Lower bounds from smaller clusters, for charges (−1, −2, +4, −1) of masses (10, 3, 1.5, 1) in a plane

Four point charges move in a continuous plane, with H = Σ pᵢ²/2mᵢ + Σᵢ<ⱼ qᵢqⱼ/rᵢⱼ and ħ = 1. Particles 1 to 4 have charges −1, −2, +4, −1 and masses 10, 3, 1.5, 1. E is the bottom of the spectrum, at zero total momentum. Labels such as 13 name groups of particles. Bound E by splitting H.

Bounds are rounded outwards (lower ones down, upper ones up). Gaps, and percentages of them, come from the printed numbers.

If H is split into pieces, E is at least the sum of their ground energies. An attraction −g/r with kinetic energy νk²/2, where the momentum k is conjugate to the separation, has the ground energy −2g²/ν. An isolated pair has ν = 1/mᵢ + 1/mⱼ:
attracting pairs | g | ν | energy alone
13 | 4 | 23/30 | −41.74
23 | 8 | 1 | −128
34 | 4 | 5/3 | −19.2

Drop the repulsions (12, 14, 24) and divide each particle's kinetic energy equally among its attractions. Rounded down, the pairs get ν₁₃ = 0.3222; ν₂₃ = 5/9; ν₃₄ = 11/9, so E ≥ −2[16/0.3222 + 64/(5/9) + 16/(11/9)] ≥ −355.90. Better, particle 3 gives 0.4 to 13 and 0.6 to 23. Then ν₁₃ = 11/30; ν₂₃ = 11/15; ν₃₄ = 1, and E ≥ −2[16/(11/30) + 64/(11/15) + 16/1] ≥ −293.82.

At zero total momentum p₁ can be eliminated, and any combination Σcₙpₙ with cⱼ − cᵢ = 1 (and c₁ = 0) is conjugate to the separation of i and j. A semidefinite program picks
k₁₃ = 0.619p₂ + p₃ + 0.416p₄, ν₁₃ = 0.524
k₂₃ = −0.501p₂ + 0.499p₃ − 0.007p₄, ν₂₃ = 0.917
k₃₄ = −0.035p₂ − 0.103p₃ + 0.897p₄, ν₃₄ = 1.251
To three decimals, Σνk² is 0.432p₂² + 0.766p₃² + 1.097p₄² + 0.199p₂·p₃ + 0.198p₂·p₄ + 0.198p₃·p₄, and twice the kinetic energy is 0.433p₂² + 0.767p₃² + 1.1p₄² + 0.2p₂·p₃ + 0.2p₂·p₄ + 0.2p₃·p₄. Unrounded, the latter minus the former is positive semidefinite. So E ≥ −2[16/0.524 + 64/0.917 + 16/1.251] ≥ −226.24.

A triple can also keep part of a repulsion. Each takes a positive part of the kinetic form, which fixes its three ν (rounded here, with their shares of the isolated values; the rest of each is spent in triples that lack that pair). Its energy is at least inf (hφ)/φ for its Hamiltonian h and any φ > 0 (Barta). Here log φ is a polynomial of 255 terms in compactified distances, and Bernstein expansions verify the infimum. With optimized shares:
123: potential −3.48/r₁₃ − 7.12/r₂₃ + 2/r₁₂, with ν₁₃ = 0.6549 (85%), ν₂₃ = 0.8921 (89%), ν₁₂ = 0.3340 (77%). Its pair 23 alone would have −113.7, and the triple is above −132.729.
134: potential −0.52/r₁₃ − 1.36/r₃₄ + 1/r₁₄, with ν₁₃ = 0.09269 (12%), ν₃₄ = 0.53155 (32%), ν₁₄ = 0.31801 (29%). Its pair 34 alone would have −6.959, and the triple is above −7.060.
234: potential −0.88/r₂₃ − 2.64/r₃₄ + 2/r₂₄, with ν₂₃ = 0.1051 (11%), ν₃₄ = 0.8406 (50%), ν₂₄ = 0.6148 (46%). Its pair 34 alone would have −16.58, and the triple is above −16.755.
So E ≥ −132.729 − 7.060 − 16.755 ≥ −156.55.

From above, 200 correlated Gaussians give E ≤ −154.05, in ball arithmetic. Relative to that energy:
pieces | E ≥ | gap | seconds
pairs, equal shares | −355.90 | 131% | –
pairs, tuned shares | −293.82 | 91% | –
pairs, mixed momenta | −226.24 | 47% | 0.03
triples | −156.55 | 1.6% | 140
Thus −156.55 ≤ E ≤ −154.05, from the row for triples. Triples close 97% of the gap that pairs leave.

The rest is uncertified. The triples' own trial energies add up to −155.28, so up to about 51% of their gap comes from bounding them, and the rest from the splitting. With the repulsions dropped, the best triples would give about −219. In the Gaussian state the repulsion is 31.4 (12), 3.92 (14) and 8.10 (24), or 60% of the pairs' gap of 72.19. Each triple's mean in that state exceeds its bound. The last column is the loss, relative to |E|, of the best splitting without that triple and its copies.
triple | mean | excess, over all copies | loss without it
123 | −131.698 | 1.031 | 29%
134 | −6.424 | 0.636 | 3.4%
234 | −15.938 | 0.817 | 8.9%

The relaxations' optimal ⟨1/r⟩, beside the Gaussian state's:
pairs | coupling | pairs' optimum | triples' optimum | Gaussians
12 | +2 | dropped | 16 | 15.7
13 | −4 | 30.5 | 20 | 20.3
14 | +1 | dropped | 4.1 | 3.92
23 | −8 | 34.9 | 31 | 31.7
24 | +2 | dropped | 4.5 | 4.05
34 | −4 | 12.8 | 5.5 | 4.32